Weighted cluster bounds for the ionic Hubbard model on a chain with triangles, four-rings, pentagons and four sites per cell at n = 1

Spin-½ electrons move on an infinite one-dimensional lattice with sites A, B, C and D in each cell. Each cell's bonds, with the far end's cell offset in brackets, are of four types:
  α: A–B, B–D
  β: A–D
  γ: C–D, A–C(1)
  δ: B–A(1), D–B(1)
Coordination numbers are 4 for A, B and D, and 2 for C.

  H = −Σ_bonds t T_ij + Σ_sites [U d_i + ε n_i],

with T_ij = Σ_σ (c†_iσ c_jσ + h.c.), n_i = n_i↑ + n_i↓ and d_i = n_i↑ n_i↓. Here t = 1 and U = 1; ε = −2 on A and D; ε = 2 on B and C. There is n = 1 electron per site, and e is the ground-state energy per site. How well do clusters of 2 to 7 sites, and stars, bound e from below?

Bounds are rounded outwards (lower ones down, upper ones up), and levels are rounded down unless marked “about”. Unless stated otherwise, gaps and percentages come from the printed numbers.

Single bonds. Sharing each site's terms equally among its bonds writes H − μ Σ n_i, with μ = 2.5, as a sum of two-site operators h.
  α, 2 per cell (1 = A, 2 = B): h = −T_12 + 0.25(d_1 + d_2) − 1.125 n_1 − 0.125 n_2. With N = 0 to 4 electrons the lowest levels are 0, −0.625 − 0.5√5 ≥ −1.7431, −3.3406, −1.625 − 0.5√5 ≥ −2.7431 and −2.
  β, 1 per cell (1 = A, 2 = D): h = −T_12 + 0.25(d_1 + d_2) − 1.125(n_1 + n_2). The levels are 0, −2.125, −2.125 − 0.125√257 ≥ −4.1290, −4.125 and −4.
  γ, 2 per cell (1 = C, 2 = D): h = −T_12 + 0.5 d_1 + 0.25 d_2 − 0.25 n_1 − 1.125 n_2. The levels are 0, −0.6875 − 0.0625√305 ≥ −1.7791, −3.3963, −1.6875 − 0.0625√337 ≥ −2.8349 and −2.
  δ, 2 per cell (1 = B, 2 = A): h = −T_12 + 0.25(d_1 + d_2) − 0.125 n_1 − 1.125 n_2. The levels are 0, −0.625 − 0.5√5 ≥ −1.7431, −3.3406, −1.625 − 0.5√5 ≥ −2.7431 and −2.
A cell has ⟨Σ n_i⟩ = 4, so e ≥ [2 × (−3.3406) − 4.129 + 2 × (−3.3963) + 2 × (−3.3406) + 2.5 × 4]/4 = −3.5710.

Stars. Give each site its own terms, with μ = 0.5, and half of each of its bonds. Its neighbours then enter through a single orbital 2, with hopping ½√(Σt²).
  A and D: Σt² = 4 × 1², so h = −T_12 + d_1 − 2.5 n_1, with lowest levels 0, −1.25 − 0.25√41 ≥ −2.8508, −4.9683, −4.5 and −4 for N = 0 to 4.
  B: Σt² = 4 × 1², so h = −T_12 + d_1 + 1.5 n_1, with lowest levels 0, −0.5, −0.9683, 2.75 − 0.25√41 ≥ 1.1492 and 4 for N = 0 to 4.
  C: Σt² = 2 × 1², so h = −√0.5 T_12 + d_1 + 1.5 n_1, with lowest levels 0, 0.75 − 0.25√17 ≥ −0.2808, −0.5473, 2.75 − 0.25√33 ≥ 1.3138 and 4 for N = 0 to 4.
So e ≥ [2 × (−4.9683) − 0.9683 − 0.5473 + 0.5 × 4]/4 ≥ −2.3631.

Upper bounds come from trial states. Uncorrelated sites, filled at random so as to minimize just the on-site terms, have energy −1.5. A Hartree–Fock state with no appreciable local spins and about equal densities on equivalent sites gives e ≤ −2.1978. Matrix-product states of bond dimension 16, 40 and 100 give e ≤ −2.1481, −2.1954 and −2.1992. A gap is the distance from a lower bound to −2.1992, relative to the energy −1.5 + 2.1992 = 0.6992 gained over the uncorrelated sites.

Anderson's clusters. Averaging a ground state over the lattice's symmetries keeps its energy and gives equivalent terms equal means. The equivalent sites are A ~ D. So if a cluster operator h has the same total coefficient, for each type of term, as one cell of H − μ Σ n_i, then 4e − 4μ = ⟨h⟩, which is at least the lowest level λ of h over all sectors of particle number and Sᶻ. Each bound has its own best μ, and a cluster's means refer to a mixture of the lowest states of h with the right density. Several clusters (I, II, …) may share h, and then their λ add. In equal sharing, each of them counts once for every symmetric copy that it has per cell. The table gives the lower bound on e when each total is shared equally, and when the shares are optimized. Sites are named by position, so B1 is site B of cell 1.
row | sites | shape | bonds | largest sector | equal weights | optimized | gap | seconds
(a) | A0 B0 D0; B0 A1 C2 | triangle; path | 2α 1β; 1γ 1δ | 9 | −2.6405 | −2.5639 | 52% | 0.1
(b) | A0 B0 C0 D0; A0 B0 D0 A1 | triangle, one dangling site; triangle, one dangling site | 2α 1β 1γ; 2α 1β 1δ | 36 | −2.9134 | −2.6587 | 66% | 0.1
(c) | A0 B0 C0 D0; A0 C1 D1 B2 | triangle, one dangling site; path | 2α 1β 1γ; 2γ 1δ | 36 | −2.8041 | −2.5628 | 52% | 0.2
(d) | A0 B0 D0 A1 C1 | triangle, two dangling sites | 2α 1β 1γ 1δ | 100 | −2.6780 | −2.6578 | 66% | 0.1
(e) | A0 B0 C0 D0 B1 | triangle, two dangling sites | 2α 1β 1γ 1δ | 100 | −2.5439 | −2.3167 | 17% | 0.1
(f) | A0 B0 D0 A1 B1 C1 | triangle, 4-ring, one dangling site | 3α 1β 1γ 2δ | 400 | −2.6239 | −2.5957 | 57% | 0.4
(g) | A0 A1 B1 C1 D1 B2 | triangle, three dangling sites | 2α 1β 2γ 1δ | 400 | −2.6726 | −2.3167 | 17% | 0.6
(h) | A0 B0 D0 A1 B1 C1 D1 | two triangles, 4-ring, two 5-rings | 4α 2β 2γ 2δ | 1225 | −2.4188 | −2.4069 | 30% | 0.7
(i) | B0 D0 A1 B1 D1 A2 C2 | triangle, 4-ring, two dangling sites | 3α 1β 1γ 3δ | 1225 | −2.5366 | −2.3015 | 15% | 2
With equal weights (b), (c), (d), (f) and (g) each lose to some smaller cluster. Optimized, (e) with 5 sites beats every equal-weight row. At equal size, optimized (g) beats (f) and (i) beats (h) despite having fewer bonds.

Number the sites as listed, from 1. Row (a) has bonds α 12 23, β 13 in I and γ 23, δ 12 in II. Its optimized weights, at μ = 2.06, round to
  h on I = −2(T_12 + T_23)/2 − T_13 + 1.43 d_2 − 2(n_1 + n_3)/2 − 0.08 n_2.
  h on II = −2 T_23 − 2 T_12 + 2 d_2 − 0.43 d_1 + d_3 − 6.12 n_2 + 0.02 n_1 − 0.06 n_3.
With 0, 1, 2, … electrons the lowest levels are about 0.00, −2.75, −5.445, −5.445, −5.445, −4.60, −2.73 on I; 0.00, −7.23, −13.051, −13.051, −13.051, −11.63, −9.75 on II. The proved minima give e ≥ [−5.4447 − 13.0507 + 2.06 × 4]/4 ≥ −2.5639.

Row (e) has bonds α 12 24, β 14, γ 34, δ 45. Its optimized weights, at μ = 2.11, round to
  h = −0.13 T_12 − 1.87 T_24 − T_14 − 2 T_34 − 2 T_45 + 0.04 d_1 + 1.96 d_4 + 0.29 d_2 + 0.71 d_5 + d_3 − 0.31 n_1 − 7.91 n_4 − 0.07 n_2 − 0.04 n_5 − 0.11 n_3.
The levels are about 0.00, −9.28, −17.14, −17.44, −17.705, −17.709, −17.692, −17.45, −16.93, −15.02, −12.88. The proved minimum gives e ≥ [−17.7095 + 2.11 × 4]/4 ≥ −2.3174. A separate certificate, not shown, has less rounded coefficients, and its own minimum over all particle numbers gives −2.3167.

Row (g) has bonds α 23 35, β 25, γ 14 45, δ 56. Its optimized weights, at μ = 2.1, round to
  h = −0.13 T_23 − 1.87 T_35 − T_25 − 0.01 T_14 − 1.99 T_45 − 2 T_56 + 0.03 d_2 + 1.97 d_5 + 0.29 d_3 + 0.71 d_6 + d_4 − 0.3 n_2 − 7.9 n_5 − 0.07 n_3 − 0.03 n_6 − 0.1 n_4.
The levels are about 0.00, −9.26, −17.10, −17.39, −17.658, −17.665, −17.668, −17.658, −17.634, −17.39, −16.86, −14.94, −12.80. The proved minimum gives e ≥ [−17.6676 + 2.1 × 4]/4 = −2.3169. A separate certificate with less rounded coefficients gives −2.3167.

Row (i) has bonds α 12 34 45, β 35, γ 37, δ 13 24 46. In its certificate, at μ = 1.72, h is the sum over rows of the coefficient times the average of the operators.
operators | equal share | mean at equal shares (uncertified) | optimized coefficient, rounded
T_ij on α bonds, total −2:
  T_12 | 1/3 | 1.05 | −0.13
  T_34 | 1/3 | 0.33 | −1.71
  T_45 | 1/3 | 0.81 | −0.16
T_ij on δ bonds, total −2:
  T_13 | 1/3 | 0.61 | −1.74
  T_24 | 1/3 | 0.79 | −0.16
  T_46 | 1/3 | 1.00 | −0.1
d_i on A and D, total 2:
  d_2 | 1/4 | 0.74 | 0.01
  d_3 | 1/4 | 0.52 | 1.97
  d_5 | 1/4 | 0.60 | 0.02
  d_6 | 1/4 | 0.83 | 0
d_i on B, total 1:
  d_1 | 1/2 | 0.01 | 0.48
  d_4 | 1/2 | 0.03 | 0.52
n_i on A and D, total −7.44:
  n_2 | 1/4 | 1.73 | 0.01
  n_3 | 1/4 | 1.46 | −7.35
  n_5 | 1/4 | 1.58 | −0.11
  n_6 | 1/4 | 1.83 | 0.01
n_i on B, total 0.28:
  n_1 | 1/2 | 0.26 | 0.14
  n_4 | 1/2 | 0.38 | 0.14
The terms that leave no choice add −T_35 − 2 T_37 + d_7 + 0.28 n_7.
The levels are about 0.00, −8.61, −15.78, −15.88, −15.97, −16.04, −16.096, −16.090, −16.084, −15.83, −15.44, −14.90, −14.14, −12.08, −9.76. The proved minimum gives e ≥ [−16.0960 + 1.72 × 4]/4 = −2.3040. A separate certificate with less rounded coefficients gives −2.3015. Equal weights let ⟨T_12⟩ exceed ⟨T_34⟩ by 0.72, and the optimum brings both to about 0.69.

Reweighting (i) gains 0.2351, or 70% of its gap at equal weights. By the unrounded bounds of separate runs, reweighting only n_i gives 22% of that gain, only d_i gives 18% and only T_ij gives 17%. Reweighting all but n_i gives 86%, all but d_i gives 98% and all but T_ij gives 23%.

The gap 0.1023 of (i) splits among the terms of H by the difference of their uncertified means:
term | coefficient per site | mean in the bound | in the best trial state | part of the gap
T_ij on α bonds | −0.5 | 0.692 | 0.596 | 0.048
T_ij on β bonds | −0.25 | 0.323 | 0.117 | 0.052
T_ij on γ bonds | −0.5 | 0.957 | 0.879 | 0.039
T_ij on δ bonds | −0.5 | 0.815 | 0.715 | 0.050
d_i on A and D | 0.5 | 0.695 | 0.742 | 0.024
d_i on B | 0.25 | 0.023 | 0.018 | −0.001
d_i on C | 0.25 | 0.015 | 0.012 | −0.001
n_i on A and D | −1 | 1.673 | 1.727 | −0.054
n_i on B | 0.5 | 0.359 | 0.294 | −0.033
n_i on C | 0.5 | 0.296 | 0.253 | −0.022

Result: −2.3015 ≤ e ≤ −2.1992, a gap of 15%. The lower bound comes from the separate certificate for row (i).